A moment hierarchy for spins 1 on a 12-site fragment of the face-centred cubic lattice

All 12 sites have spin s = 1. H = Σ J Sᵢ·Sⱼ over 19 bonds:
J = 1 on 1–5, 2–5, 2–6, 3–4, 3–7, 3–8, 4–7, 4–8, 5–6, 5–9, 5–10, 6–7, 6–9, 6–10, 7–8, 7–11, 8–11, 8–12, 9–10
It has 531,441 states and 8 site symmetries. Enclose its ground-state energy E₀.

Bounds are rounded outwards (lower ones down, upper ones up). Gaps and percentages come from the printed bounds.

Luttinger–Tisza. As a matrix, J + diag(μ) ⪰ 0 for μ = 1 on {1,3,4,9,10,12}, 2 on {2,11} and 3 on {5,6,7,8}. Then H + ½Σ μSᵢ² is a sum of squares, and E₀ ≥ −½Σ μ s(s+1) = −½(6×1×2 + 2×2×2 + 4×3×2) ≥ −22.000. With s² instead, unentangled states have ⟨H⟩ ≥ −11.000.

Or split H into solvable pieces and their symmetry images, and add up the minima. S(A) sums the spins on the sites A:
  0.5 S(3,4,7,8)² ≥ 0; likewise S(5,6,9,10)²
  S₅·S(1,2) ≥ −1×(2 + 1) = −3; likewise S₈·S(11,12)
  0.5 S₆·S(2,7) ≥ −0.5×1×(2 + 1) = −1.5; likewise S₇·S(6,11)
  0.5 S₂·S₆ ≥ −0.5×1×(1 + 1) = −1; likewise S₇·S₁₁
Pairs in several pieces get their full J: 2×0.5 = 1 on 2–6, 6–7 (and pairs equivalent by symmetry). Subtract the squares' s(s+1) terms, 4×2 = 8. So E₀ ≥ −2×3 − 2×1.5 − 2×1 − 8 = −19. Luttinger–Tisza's optimum would make S₅·S(1,2) ≈ −4.0, below its minimum.

From above, couple spins of sizes a and b to c (a ⊗ b → c), step by step. In a coupled state Sᵢ acts as gᵢS(A) (projection theorem), with g = 1 at first. Joining A to B adds the energy K times the product S(A)·S(B), where K = Σ J gᵢgⱼ over the bonds between them:
  Align S(2,9,10) to 3: g = 1/3, inner bonds 1×1 = 1.
  Align S(3,4,11) to 3: g = 1/3, inner bonds 1×1 = 1.
  S(2,9,10) with S₆, 3 ⊗ 1 → 2: product (6 − 12 − 2)/2 = −4, K = 3×1×(1/3) = 1, energy −4; g scales by (12 − 4)/6 = 4/3 and −1/3.
  S(3,4,11) with S₇, 3 ⊗ 1 → 2: product (6 − 12 − 2)/2 = −4, K = 3×1×(1/3) = 1, energy −4; g scales by (12 − 4)/6 = 4/3 and −1/3.
  S(3,4,7,11) with S₁₂, 2 ⊗ 1 → 3: product (12 − 6 − 2)/2 = 2, K = 0, energy 0; g scales by (6 + 2)/12 = 2/3 and 1/3.
  S(3,4,7,11,12) with S₈, 3 ⊗ 1 → 2: product (6 − 12 − 2)/2 = −4, K = 3×1×(8/27) + 1×(−2/9) + 1×(1/3) = 1, energy −4; g scales by (12 − 4)/6 = 4/3 and −1/3.
  S₁ with S(2,6,9,10), 1 ⊗ 2 → 3: product (12 − 2 − 6)/2 = 2, K = 0, energy 0; g scales by (2 + 2)/12 = 1/3 and 2/3.
  S(3,4,7,8,11,12) with S₅, 2 ⊗ 1 → 3: product (12 − 6 − 2)/2 = 2, K = 0, energy 0; g scales by (6 + 2)/12 = 2/3 and 1/3.
  S(1,2,6,9,10) with S(3,4,5,7,8,11,12), 3 ⊗ 3 → 0: product (0 − 12 − 12)/2 = −12, K = 1×(1/3)×(1/3) + 3×1×(8/27)×(1/3) + 1×(−2/9)×(1/3) + 1×(−2/9)×(−16/81) = 275/729, energy −1100/243.
So E₀ ≤ 2×1 − 3×4 − 1100/243 = −3530/243, with S = 0.

Matrix-product states of spin 0 keeping 10 and 25 multiplets (0.8 s) certify E₀ ≤ −14.817 and −14.817. From below, minimize ⟨H⟩ over moments that obey ⟨O†O⟩ ≥ 0 for O in a growing span of operators, and two commutator conditions that any ground state meets. Quadratics are Sᵢ·Sⱼ, Sᵢ×Sⱼ and the symmetric traceless tensors SᵢᵃSⱼᵇ (also with i = j). Gaps are relative to the best trial energy, −14.817:
  the identity and the 12 spins, which is Luttinger–Tisza with the best μ (26 moments, <0.1 s): E₀ ≥ −22.000, gap 48%
  + quadratics on the 19 bonds (228 moments, 0.1 s): E₀ ≥ −15.604, gap 5.3%
  + quadratics on 39 pairs within distance 2 (502 moments, 0.3 s): E₀ ≥ −15.092, gap 1.9%
  + quadratics on all 66 pairs (654 moments, 0.7 s): E₀ ≥ −15.090, gap 1.8%
  + ⟨[H, Sᵢ·Sⱼ×Sₖ]⟩ = 0 (654 moments, 0.7 s): E₀ ≥ −15.087, gap 1.8%
  + ⟨[O†, [H, O]]⟩ ≥ 0 (654 moments, 2 s): E₀ ≥ −15.084, gap 1.8%
  + Sᵢ(Sⱼ·Sₖ) and Sᵢ·Sⱼ×Sₖ on connected sites (2261 moments, 8 s): E₀ ≥ −14.895, gap 0.53%
So −1.2413 ≤ E₀/12 ≤ −1.2347. Entanglement gains at least −11 + 14.817 = 3.817, and the enclosure's width, 0.078, is 2.0% of that.

The quadratics gain 6.91 in reaching −15.090. That bound falls to −15.650 (8% of the gain lost) without Sᵢ·Sⱼ, falls to −17.968 (42% of the gain lost) without Sᵢ×Sⱼ and barely changes without the tensors.

Uncertified mean ⟨Sᵢ·Sⱼ⟩ in the last relaxation (trial state in brackets), for 26 of the 66 pairs:
  distance 1: −1.453 (−1.355) on 2 pairs like 1–5, −1.172 (−1.188) on 2 pairs like 2–5, −1.317 (−1.279) on 2 pairs like 2–6, −0.232 (1.000) on 2 pairs like 3–4, −0.918 (−1.279) on 4 pairs like 3–7, −0.823 (−1.188) on 4 pairs like 3–8, 0.774 (0.878) on 2 pairs like 5–6
  distance 2: 0.883 (0.929) on 2 pairs like 1–2
  distance 3: 0.675 (0.805) on 2 pairs like 1–7
  distance 4: −0.698 (−1.058) on 4 pairs like 1–3
The pieces' gap of 28% arises as the trial state's unrounded correlations give 0.5 S(3,4,7,8)² ≈ 0.94 against 0, S₅·S(1,2) ≈ −2.54 against −3, 0.5 S₆·S(2,7) ≈ −1.17 against −1.5 and 0.5 S₂·S₆ ≈ −0.64 against −1.

With ⟨H⟩ at most the trial energy, quadratics and commutators certify that in any ground state ⟨Sᵢ·Sⱼ⟩, averaged over the 2 pairs like 3–4, is in [−1.07, 1], which leaves its sign open. Likewise S(S+1) ≤ 10.1, so the total spin is at most 2.